The second S level of three bosons on a centre of charge 13, from its neighbours in Z

Three identical spinless bosons of unit mass and charge −1 move around a fixed charge Z = 13. In the continuum and in atomic units, H = Σᵢ(pᵢ²/2 − 13/rᵢ) + Σᵢ<ⱼ 1/rᵢⱼ. The sector S has L = 0 and even parity, with multiplets at E₁ ≤ E₂ ≤ …. Separate calculations give lower bounds on Y = E₁ + E₂ for two other values of the attracting charge Z, and for each two orthonormal trial states whose sums have kinetic energy at most T, ⟨Σ1/rᵢ⟩ at least A and repulsion at most B:
Z | Y ≥ | T | A | B
10 | −234.26163 | 234.26123 | 49.53696 | 26.84720
18 | −798.55539 | 798.55471 | 91.53653 | 50.54816
For Z = 13 it's also known that −229.94858 ≤ E₁ ≤ −229.91099.
What do these prove about E₂ at Z = 13, with no new integrals?

Bounds are rounded outwards (lower ones down, upper ones up), with square roots rounded up and Y/Z² down. Gaps come from the printed bounds.

E₂ isn't a minimum over states, but by Ky Fan's principle Y is a minimum over orthonormal pairs (in one component of each multiplet), so each row gives an upper bound T − 13A + B. Shrinking all lengths by s makes that s²T − s(13A − B), whose least value is −(13A − B)²/(4T).
From Z = 10: 13A − B = 617.13328, so Y ≤ −382.87205 as it stands, and Y ≤ −406.44101 at s ≈ 1.3172.
From Z = 18: 13A − B = 1139.42673, so Y ≤ −340.87202 as it stands, and Y ≤ −406.45094 at s ≈ 0.7134.

Without repulsion the sector begins with 1s³ at −253.5; 1s²2s at −190.125, so Y ≥ −(21/8)Z² ≥ −443.625. Gaps below are measured from −406.45094, relative to the 37.17406 between these two.

1. In lengths 1/Z, H/Z² has a unit attracting charge and a positive repulsion of strength 1/Z. So Y/Z² can only rise as Z falls, and Y ≥ (13/18)² × (−798.55539) ≥ −416.53044, a gap of 27%.
2. A minimum of linear functions of Z is concave, and lies above its chords. As 13 = (5/8)·10 + (3/8)·18, Y ≥ (5/8)(−234.26163) + (3/8)(−798.55539) ≥ −445.87179, a gap of 106%. Even −(21/8)Z² alone would lose (21/8) × 3 × 5 = 39.4 to this chord, against the 39.4 lost here.
3. Likewise Y/Z² is concave in 1/Z. As 1/13 = (25/52)/10 + (27/52)/18, Y ≥ 169[(25/52)(−2.34261630) + (27/52)(−2.46467713)] ≥ −406.61300, a gap of 0.44%.
4. By the dilation above, √(−Y) is a maximum of the linear functions (ZA − B)/(2√T), so it's convex in Z. Then √(−Y) ≤ (5/8) × 15.3056078 + (3/8) × 28.2587224, and Y ≥ −406.54761, a gap of 0.26%.
5. Its slope never exceeds the limit √(21/8), so Z = 10 alone gives √(−Y) ≤ 15.3056078 + 3 × 1.6201852, and Y ≥ −406.67415, a gap of 0.60%.

Thus −406.54761 ≤ Y ≤ −406.45094, by step 4. Subtracting the opposite bounds on E₁ gives −176.63662 ≤ E₂ ≤ −176.50236, and E₂ − E₁ ≥ 53.27437. Uncertified, an interpolation of separate variational energies at Z = 4, 6, 10 and 18 gives Y ≈ −406.49669, and step 4 with those energies as inputs gives −406.54710. So of the gap of 0.09667, about 0.04575 is in the borrowed trial states, 0.05041 in the chord and 0.00051 in the given lower bounds.